A metal ion with 5 nuclei, in a field

An electron spin 1/2 has H = 1000 Sᶻ + Σ A S·I (model values, MHz) with 1 × ⁵⁹Co (I = 7/2, A = 60), 1 × ¹H (I = 1/2, A = 40), 2 × ¹⁴N (I = 1, A = 4) and 1 × ³¹P (I = 1/2, A = −1). Bound the lowest energy E at M = Sᶻ + Σ Iᶻ = −3, 0 and 2.

Bounds are rounded outwards (lower ones down, upper ones up), and the pieces' minima and the coefficients in Hψ/ψ are rounded down. Gains and percentages come from the printed bounds.

A star of bonds has no sign problem, so by Perron–Frobenius each group's total spin K is maximal in the lowest state, K = (7/2, 1/2, 2, 1/2). Give each a piece A S·K + βSᶻ − μm, with m = Sᶻ + Kᶻ. These sum to H − μM if Σβ = 1000 + 3μ, and then E ≥ μM + the sum of their minima. Their lower Breit–Rabi levels are −A/4 − μm − ½√(A²(K+½)² + 2Aβm + β²), or AK/2 ± β/2 − μm in the stretched states m = ±(K+½). With μ = 0, β = (731, 230, 39, 0) gives E ≥ −477.364 − 126.727 − 23.853 − 0.250 = −628.194 at every M.

Barta's bound is E ≥ min Hψ/ψ for any ψ > 0, with the off-diagonal elements made negative. View a group as 2K qubits with n up, and take ψ = Π zⁿ. To the diagonal energy, flip-flops add −Σ|A|z(2K − n)/2 with the electron up, and −Σ|A|n/(2z) with it down.

M = −3. The basis state Sᶻ = −1/2, Kᶻ = (1/2, −1/2, −2, −1/2) gives E ≤ −(1000 + 60×1/2 − 40×1/2 − 4×2 + 1×1/2)/2 = −501.25. With μ = −30 the minima are:
  A = 60, β = 931, at m = −1: −15 − 30 − ½√(240² − 111720 + 931²) ≥ −495.734
  A = 40, β = 30, at m = −1 (stretched): 10 − 15 − 30 ≥ −35.000
  A = 4, β = −21, at m = −5/2 (stretched): 4 + 10.5 − 75 ≥ −60.500
  A = −1, β = −30, at m = −1 (stretched): −0.25 + 15 − 30 ≥ −15.250
So E ≥ −495.734 − 35.000 − 60.500 − 15.250 + 90 = −516.484. With z = (4.2, 1.2, 0.057, 1), Hψ/ψ is at least:
  electron up, Σn = 3: −525.706 + 156n₁ + 44n₂ + 2.114n₃, least at (0, 0, 2, 1): −521.478
  electron down, Σn = 4: −381.25 − 37.143n₁ − 36.667n₂ − 37.088n₃, least at (4, 0, 0, 0): −529.822
So E ≥ −529.822 by Barta. Diagonalizing 28 states certifies [−516.3807, −516.3806], with ⟨Kᶻ⟩ ≈ (0.44, −0.45, −2.00, −0.50).

M = 0. The basis state Sᶻ = −1/2, Kᶻ = (7/2, −1/2, −2, −1/2) gives E ≤ −(1000 + 60×7/2 − 40×1/2 − 4×2 + 1×1/2)/2 = −591.25. With μ = −25 the minima are:
  A = 60, β = 891, at m = 3: −15 + 75 − ½√(240² + 320760 + 891²) ≥ −481.351
  A = 40, β = 75, at m = −1 (stretched): 10 − 37.5 − 25 ≥ −52.500
  A = 4, β = −16, at m = −5/2 (stretched): 4 + 8 − 62.5 ≥ −50.500
  A = −1, β = −25, at m = −1 (stretched): −0.25 + 12.5 − 25 ≥ −12.750
So E ≥ −481.351 − 52.500 − 50.500 − 12.750 = −597.101. With z = (4.96, 1.25, 1, 1), Hψ/ψ is at least:
  electron up, Σn = 6: −693.85 + 178.8n₁ + 45n₂ + 4n₃, least at (0, 1, 4, 1): −632.85
  electron down, Σn = 7: −381.25 − 36.049n₁ − 36n₂ − 4n₃, least at (7, 0, 0, 0): −633.593
So E ≥ −633.593 by Barta. Diagonalizing 40 states certifies [−597.0060, −597.0059], with ⟨Kᶻ⟩ ≈ (3.44, −0.45, −2.00, −0.50).

M = 2. The basis state Sᶻ = −1/2, Kᶻ = (7/2, 1/2, −1, −1/2) gives E ≤ −(1000 + 60×7/2 + 40×1/2 − 4×1 + 1×1/2)/2 = −613.25. With μ = −2.1 the minima are:
  A = 60, β = 714, at m = 3: −15 + 6.3 − ½√(240² + 257040 + 714²) ≥ −462.693
  A = 40, β = 225, at m = 0: −10 − ½√(40² + 225²) ≥ −124.264
  A = 4, β = 57, at m = −1/2: −1 − 1.05 − ½√(10² − 228 + 57²) ≥ −29.983
  A = −1, β = −2.3, at m = −1 (stretched): −0.25 + 1.15 − 2.1 ≥ −1.200
So E ≥ −462.693 − 124.264 − 29.983 − 1.200 − 4.2 = −622.34. With z = (7.41, 11.6, 125, 1), Hψ/ψ is at least:
  electron up, Σn = 8: −2407.35 + 252.3n₁ + 252n₂ + 252n₃, least at (2, 1, 4, 1): −642.75
  electron down, Σn = 9: −381.25 − 34.049n₁ − 21.725n₂ − 2.016n₃, least at (7, 1, 1, 0): −643.334
So E ≥ −643.334 by Barta. Diagonalizing 35 states certifies [−618.8389, −618.8388], with ⟨Kᶻ⟩ ≈ (3.50, 0.50, −1.00, −0.50).

Each bound's distance from the upper end of E's enclosure, relative to that end's gain below the basis state. The last two bounds optimize a log ψ that is quadratic in the n's:
M | gain | pieces | Barta | quadratic, lower | quadratic, upper
−3 | 15.1306 | 0.68% | 89% | −516.3808 (<0.01%) | −516.3806 (<0.01%)
0 | 5.7559 | 1.7% | 636% | −597.0061 (<0.01%) | −597.0058 (<0.01%)
2 | 5.5888 | 63% | 438% | −619.03 (3.4%) | −618.8388 (<0.01%)